Bounds on the magnetization of the Hubbard model on a chain with triangles, four-rings and four sites per cell at n = 3/4

Spin-½ electrons move on an infinite one-dimensional lattice with sites A, B, C and D in each cell. Each cell's bonds, with the far end's cell offset in brackets, are of four types:
  α: A–B, B–D(1)
  β: A–C, C–D
  γ: B–D, B–A(1)
  δ: D–A(1)
Coordination numbers are 4 for A, B and D, and 2 for C.

  H = −Σ_bonds t T_ij + Σ_sites U d_i,

with T_ij = Σ_σ (c†_iσ c_jσ + h.c.), n_i = n_i↑ + n_i↓ and d_i = n_i↑ n_i↓. Here t = 1 and U = 6. There are n = 3/4 electrons per site, or 3 per cell. Let m be twice the total Sᶻ per site, and e(m) the lowest energy per site at that m. How large can m be in a ground state, with and without a field term −b m?

Bounds are rounded outwards (lower ones down, upper ones up), the lines' intercepts down and trial values Φ up. Percentages come from the printed numbers, and the percentage of saturation is rounded up.

Lower bounds come from Anderson's argument. In a symmetry-averaged state equivalent terms have equal means, so one cell of H − μ Σ n_i − 2bSᶻ has the same mean as any cluster operator h with the same total coefficient for each type of term. That mean is at least the lowest level of h over all particle numbers, or the sum of these if several clusters share h. The equivalent sites are A ~ D. The coefficients are optimized on the sites A0 B0 C0 D0 (I) and B0 C0 D0 A1 (II), and then on B0 D0 A1 B1 C1 D1 A2, there with T_ij and S_i·S_j allowed on further pairs (S_i the spin at i), in 3 s a point. Sites are named by position, so B1 is site B of cell 1. Upper bounds are from matrix-product states of bond dimension up to 56. The gap between the two is given relative to the energy 0.929 that the lowest trial state gains over uncorrelated sites, filled at random so as to minimize just the on-site terms. These have energy 0.

At m = 1/12, with sites numbered from 1 as listed, the coefficients on four sites, at μ = 0.7 and b = 0, round to
  h on I = −2 T_12 − T_13 − 0.82 T_34 − 1.49 T_24 + 4.11 d_1 + 2.41 d_4 + 5.67 d_2 + 5.97 d_3 − 0.59 n_1 − 0.7 n_4 − 0.5 n_2 − 0.68 n_3.
  h on II = −0.18 T_23 − 0.46 T_13 − 0.05 T_14 − T_34 + 3.43 d_3 + 2.05 d_4 + 0.33 d_1 + 0.03 d_2 − 0.01 n_3 − 0.1 n_4 − 0.2 n_1 − 0.02 n_2.
With 0, 1, 2, … electrons the lowest levels are about 0.00, −3.39, −5.955, −5.963, −5.91, −4.05, −0.04, 6.10, 13.22 on I; 0.00, −1.20, −1.821, −1.850, −1.852, −1.73, −1.36, 1.21, 5.18 on II. The proved minima give e ≥ [−5.9629 − 1.8520 + 0.7 × 3]/4 ≥ −1.429. A separate certificate, not shown, has less rounded coefficients, and its own minima over all particle numbers give −1.428.

At m = 7/12, the coefficients on four sites, at μ = 0.05 and b = 1.54, round to
  h on I = −2 T_12 − 1.32 T_13 − 0.6 T_34 − 0.54 T_24 + 6.84 d_1 − 0.43 d_4 + 5.77 d_2 + 5.68 d_3 − 0.49 n_1 + 0.45 n_4 − 0.43 n_2 + 0.01 n_3 − 1.53 Sᶻ_1 − 0.62 Sᶻ_4 − 1.26 Sᶻ_2 − 2.97 Sᶻ_3.
  h on II = −0.08 T_23 − 0.73 T_13 − 0.73 T_14 − T_34 + 2.9 d_3 + 2.69 d_4 + 0.23 d_1 + 0.32 d_2 − 0.06 n_3 + 0.38 n_1 − 0.06 n_2 − 2.01 Sᶻ_3 − 2 Sᶻ_4 − 1.82 Sᶻ_1 − 0.11 Sᶻ_2.
The levels are about 0.00, −3.71, −5.083, −5.081, −5.081, −4.23, 0.87, 7.70, 16.94 on I; 0.00, −2.56, −2.708, −2.715, −2.710, −2.40, −1.46, 1.89, 6.66 on II. The proved minima give e ≥ [−5.0828 − 2.7154 + 0.05 × 3 + 1.54 × 7/3]/4 ≥ −1.014. A separate certificate with less rounded coefficients gives −1.012.

The table's other lower bounds, including all those on 7 sites, come from separate certificates that are not shown. Unless stated otherwise, what follows uses the better lower bound in each row. Full polarization is m = 3/4. Each certificate holds at every m, as a line of slope b below e(m).
m | lower bound, 4 sites | lower bound, 7 sites | upper bound | gap | the better bound's line
0 | −1.428 | −1.012 | −0.929 | 8.9% | −1.012
1/12 | −1.428 | −1.012 | −0.928 | 9.0% | −1.012
1/4 | −1.427 | −1.011 | −0.922 | 9.6% | −1.033 + 0.086m
5/12 | −1.241 | −0.968 | −0.871 | 10% | −1.16 + 0.46m
1/2 | −1.132 | −0.918 | −0.831 | 9.4% | −1.362 + 0.888m
7/12 | −1.012 | −0.844 | −0.777 | 7.2% | −1.364 + 0.891m
3/4 | −0.688 | −0.680 | −0.626 | 5.8% | –
At full polarization any large enough b will do, so no line is listed.

Without a field, no line may lie above a trial energy at the ground state's m. Here the state with m = 0 reaches −0.929, so m ≤ (−0.929 + 1.362)/0.888 ≤ 0.49. That is 66% of saturation at most. By convexity and spin reversal e(0) is the minimum, so full polarization costs at least −0.680 + 0.929 = 0.249 and at most −0.626 + 1.012 = 0.386 per site. To beat the state with m = 1/2, saturation needs b ≥ (−0.680 + 0.831)/0.25 ≥ 0.604.

In a field, m minimizes e − bm. A line a + sm and a trial value Φ of e − bm then require a + (s − b)m ≤ Φ.
  At b = 0.2 the state with m = 1/4 reaches −0.972, so m ≤ (−0.972 + 1.362)/(0.888 − 0.2) ≤ 0.57.
  At b = 0.4 the state with m = 5/12 reaches −1.037, so m ≥ (−1.037 + 1.012)/(0 − 0.4) ≥ 0.06 and m ≤ (−1.037 + 1.362)/(0.888 − 0.4) ≤ 0.67.
  At b = 0.5 the state with m = 1/2 reaches −1.081, so m ≥ (−1.081 + 1.012)/(0 − 0.5) ≥ 0.13 and m ≤ (−1.081 + 1.364)/(0.891 − 0.5) ≤ 0.73.
  At b = 0.7 the state with m = 7/12 reaches −1.185, so m ≥ (−1.185 + 1.033)/(0.086 − 0.7) ≥ 0.24.

Convexity also brackets the field that holds a given m between chords (lower limits under 0.01 are left out):
  m = 1/12: b ≤ (−0.871 + 1.012)/(1/3) ≤ 0.43
  m = 1/4: b ≤ (−0.777 + 1.011)/(1/3) ≤ 0.71
  m = 5/12: b ≤ (−0.626 + 0.968)/(1/3) ≤ 1.03
  m = 1/2: b ≥ (−0.918 + 0.928)/(5/12) ≥ 0.02 and b ≤ (−0.626 + 0.918)/0.25 ≤ 1.17
  m = 7/12: b ≥ (−0.844 + 0.922)/(1/3) ≥ 0.23 and b ≤ (−0.626 + 0.844)/(1/6) ≤ 1.31